Lehmann's bounds on four ¹Ag levels of He₃H₂⁶⁺ (centred square, R = 1.5 bohr)

Two electrons move in the continuum around fixed nuclei: He(2), H(1), He(3) and H(2) go round a square, at a distance R from He(1) at its centre, where R = 1.5. In atomic units Ĥ = h₁ + h₂ + 1/r₁₂, with h = −∇²/2 − 2/r_He(1) − 2/r_He(2) − 1/r_H(1) − 2/r_He(3) − 1/r_H(2). Energies omit the nuclear repulsion, 2·2/1.5 + 2·4/1.5 + 4·2/2.121 + 1/3 + 4/3 ≈ 13.438. The point group is D2h, with He(1) at (0, 0, 0), He(2) at (1.50, 0, 0) and H(1) at (0, 1.50, 0) and the others placed by symmetry. In the sector ¹Ag (totally symmetric), the levels are E₀ ≤ E₁ ≤ …, with each multiplet counted once. Enclose the lowest few together.

Energy bounds are rounded outwards (lower ones and ρ down, upper ones up), and certified gaps are rounded up. Heights above E₀ and their percentages come from the printed bounds.

The states of h below −2.06 are counted by the eigenvalues above 1 of its Birman–Schwinger kernel. Expanding that in 1425 Sturmians, with a bound on the rest, shows that eigenvalue number 17 is at most 0.972, so there are only 16: 5×ag + 3×b₃u + 3×b₂u + 2×b₁u + b₁g + b₂g + b₃g. Gaussian orbitals |i⟩ approximate those, and b₁u + 3×ag + b₁g + b₂g + 2×b₃u + b₃g + 2×b₂u more allow for correlation. Bounds on their residuals prove h ≥ Σ eᵢ|i⟩⟨i| − 2.06(1 − P), where P projects on all 27. These are the main ones used below, with their radius about the centre of charge, their mean inverse distance from each kind of centre (which shows where they sit) and their e:

orbital | √⟨r²⟩ | ⟨1/r_He(1)⟩ | ⟨1/r_He(2)⟩ | ⟨1/r_H(1)⟩ | e
1ag | 0.899 | 1.91 | 0.74 | 0.65 | −6.064
1b₃u | 1.53 | 0.76 | 1.19 | 0.50 | −5.000
2ag | 1.58 | 1.01 | 1.20 | 0.50 | −4.480
3ag | 1.8 | 0.82 | 0.50 | 0.88 | −3.358
4ag | 2.1 | 0.58 | 0.47 | 0.51 | −2.555
5ag | 2.9 | 0.55 | 0.49 | 0.36 | −2.171

Without repulsion a configuration has its bare energy, the sum of its e. A state with an electron outside P is only known to lie above −6.064 − 2.06 = −8.124, a ceiling on every bound from these orbitals. Bazley's projection restores part of the repulsion: by Cauchy–Schwarz, 1/r₁₂ is at least the operator that is (Q r₁₂ Q)⁻¹ on a set Q of configurations and 0 elsewhere, so that replacement lowers every level.

Alone in Q, a configuration is lifted by 1/⟨r₁₂⟩, which is less than its true ⟨1/r₁₂⟩, while the others stay at their bare energies. The lowest few are:

sector | configuration | bare | ⟨r₁₂⟩ | bare + 1/⟨r₁₂⟩ | ⟨1/r₁₂⟩
¹Ag | (1ag)² | −6.064 − 6.064 = −12.128 | 1.142 | −11.25 | 1.19
¹Ag | 1ag 2ag | −6.064 − 4.480 = −10.544 | 1.607 | −9.92 | 0.945
¹Ag | (1b₃u)² | −5.000 − 5.000 = −10.000 | 1.888 | −9.47 | 0.856
¹Ag | 1ag 3ag | −6.064 − 3.358 = −9.422 | 1.857 | −8.88 | 0.723
¹Ag | (2ag)² | −4.480 − 4.480 = −8.960 | 1.944 | −8.45 | 0.846
¹Ag | 1ag 4ag | −6.064 − 2.555 = −8.619 | 2.135 | −8.15 | 0.565
¹Ag | 1ag 5ag | −6.064 − 2.171 = −8.235 | 2.858 | −7.89 | 0.482

That projection supplies a ρ ≤ Eₙ. Take the lowest n Ritz functions ψ of K correlated Gaussians, with upper bounds λ and residuals r = (Ĥ − λ)ψ. If their matrix of (Ĥ − x)(Ĥ − ρ) has k negative eigenvalues, then at least k levels lie between x and ρ, so Eₙ₋ₖ > x. That is Lehmann's bound. Even with half its kinetic energy, h is certified to stay above −8.9. So with T the electrons' kinetic energy and any s > 0, Ĥ + c ≥ (T + s)/2 for c = 17.8 + s/2. Dividing the product by Ĥ + c gives a weighted bound, in which (ρ + c)μ takes the place of ‖r‖² when x is near λ, for a certified μ ≥ 2⟨r|(T + s)⁻¹|r⟩. For comparison, "one by one" estimates the gap from applying that to single functions from the top down, each taking as its ρ the better of the result for the level above and Bazley's bound on it.

¹Ag has 8·9/2 (ag⊗ag) + 5·6/2 (b₃u⊗b₃u) + 5·6/2 (b₂u⊗b₂u) + 3·4/2 (b₁u⊗b₁u) + 2·3/2 (b₁g⊗b₁g) + 2·3/2 (b₂g⊗b₂g) + 2·3/2 (b₃g⊗b₃g) = 81 configurations. With Q made from the lowest orbitals:

orbitals | size of Q | E₀ ≥ | E₁ ≥ | E₂ ≥ | E₃ ≥ | E₄ ≥
1 | 1 | −11.253 | −10.544 | −10.000 | −9.422 | −8.960
2 | 2 | −11.237 | −10.544 | −9.451 | −9.422 | −8.960
3 | 4 | −11.207 | −9.856 | −9.422 | −9.295 | −8.619
4 | 5 | −11.201 | −9.855 | −9.422 | −9.295 | −8.619
6 | 9 | −11.178 | −9.847 | −9.292 | −8.841 | −8.619
9 | 13 | −11.173 | −9.841 | −9.287 | −8.841 | −8.619
16 | 33 | −11.163 | −9.822 | −9.268 | −8.830 | −8.231
21 | 50 | −11.149 | −9.815 | −9.259 | −8.801 | −8.210
27 | 81 | −11.134 | −9.783 | −9.235 | −8.788 | −8.186

Take n = 4, ρ = −8.186, s = 5 and c = 20.3. In brackets is each Ritz value's gap to its weighted lower bound, with both rounded outwards:

K | λ₀ | λ₁ | λ₂ | λ₃ | seconds
4 | −10.710 (9.157) | −9.224 (6.385) | −8.644 (4.912) | −8.205 (4.327) | 0.5
8 | −10.933 (3.178) | −9.580 (3.874) | −8.870 (2.761) | −8.518 (2.554) | 1.0
16 | −11.043 (0.678) | −9.681 (1.652) | −9.125 (1.303) | −8.646 (1.491) | 2.2
32 | −11.070 (0.084) | −9.719 (0.235) | −9.168 (0.379) | −8.722 (0.805) | 5.8
64 | −11.077 (0.017) | −9.732 (0.043) | −9.181 (0.074) | −8.740 (0.209) | 16
128 | −11.0790 (0.0025) | −9.7345 (0.0063) | −9.183 (0.014) | −8.745 (0.029) | 55

At K = 128, the certified gaps compare with the estimates from the matrix's diagonal alone:

level | ‖r‖²/(ρ − λ) | unweighted gap | μ(ρ + c)/(ρ − λ) | weighted gap | one by one
E₀ | 0.800/2.8930 ≈ 0.28 | 0.31 | 0.000567·12.114/2.8930 ≈ 0.0024 | 0.0025 | 0.0045
E₁ | 1.09/1.5485 ≈ 0.70 | 0.72 | 0.000797·12.114/1.5485 ≈ 0.0062 | 0.0063 | 0.017
E₂ | 1.15/0.997 ≈ 1.2 | 1.2 | 0.00104·12.114/0.997 ≈ 0.013 | 0.014 | 0.029
E₃ | 0.890/0.559 ≈ 1.6 | 1.6 | 0.00132·12.114/0.559 ≈ 0.029 | 0.029 | 0.029

level | leading configurations (uncertified) | best enclosure | height above E₀
E₀ | (1ag)² 93% | [−11.0815, −11.0790] | —
E₁ | 1ag 2ag 73%, (1b₃u)² 18% | [−9.7408, −9.7345] | [1.3382, 1.3470] (±0.33%)
E₂ | (1b₃u)² 70%, 1ag 2ag 18% | [−9.197, −9.183] | [1.8820, 1.8985] (±0.44%)
E₃ | 1ag 3ag 92% | [−8.774, −8.745] | [2.3050, 2.3365] (±0.68%)